Onsager's bound for 120 ions in an anisotropic harmonic trap

120 classical point ions move in three dimensions, each of charge q = 1. A pair at distance r has the energy qq′/r, and the trap gives each particle (x² + y² + 2z²)/2. Enclose the lowest energy E₀.

Bounds are rounded outwards (lower ones down, upper ones up), and the balanced spring constants down. Gaps come from the printed bounds.

Onsager's idea is to smear each charge over a ball of radius a. By Newton's theorem that can only lower the repulsions, and it adds the self-energy 3q²/(5a). The result is a charged fluid, whose energy is convex in its density, so it can't lie below the fluid's equilibrium.

The fluid. A uniform ellipsoid with charge Q = 120 cancels the trap if its semi-axes have the product 3Q/4 = 90 and its depolarizing factors are 1/4, 1/4 and 1/2. The semi-axes X, Y, Z = 5.46674, 5.46674, 3.01153 balance spring constants of 0.99999, 0.99999, 1.99999, just below the true ones, which keeps the bound valid. Its energy is 0.9Q² R_F(X², Y², Z²) = 12960 × 0.2164135 ≈ 2804.719, with Carlson's elliptic integral.

Smearing also raises a particle's trap energy by (2/5)qa². The two costs are least at a³ = (3/4)q, when the ball has the fluid's density, and then total 0.9q²/a. So a = 0.9086, and with the unrounded a each particle costs 0.99058. Subtracting 118.870 gives E₀ ≥ 2685.84.

The best of 254 numerical descents gives 2685.84 ≤ E₀ ≤ 2687.51. Smearing adds 19.81 to each of its second moments Σqx², which the table compares with the fluid's.
axis | fluid's edge | farthest particle | fluid's moment | crystal's | smeared crystal's
x | 5.47 | 4.83 | 717.2 | 698.3 | 718.1
y | 5.47 | 4.77 | 717.2 | 698.2 | 718.0
z | 3.01 | 2.23 | 217.7 | 197.6 | 217.4

Overlapping balls account for 17.7% of the gap (uncertified, from unrounded values): 469 pairs within 1.82, the closest at 1.38. The rest is the smeared crystal's energy above the fluid's. Relative to the correlation energy, 117.2, by which the crystal undercuts the 2804.719 of the fluid, the gap is 1.4%. Other shapes, each at its best size, do no better:
smearing | lower bound | gap
hollow spheres | 2679.91 | 6.5%
Gaussian clouds | 2681.81 | 4.9%

By the virial theorem the trap holds a third of E₀, so in any ground state its energy is between 895.28 and 895.84.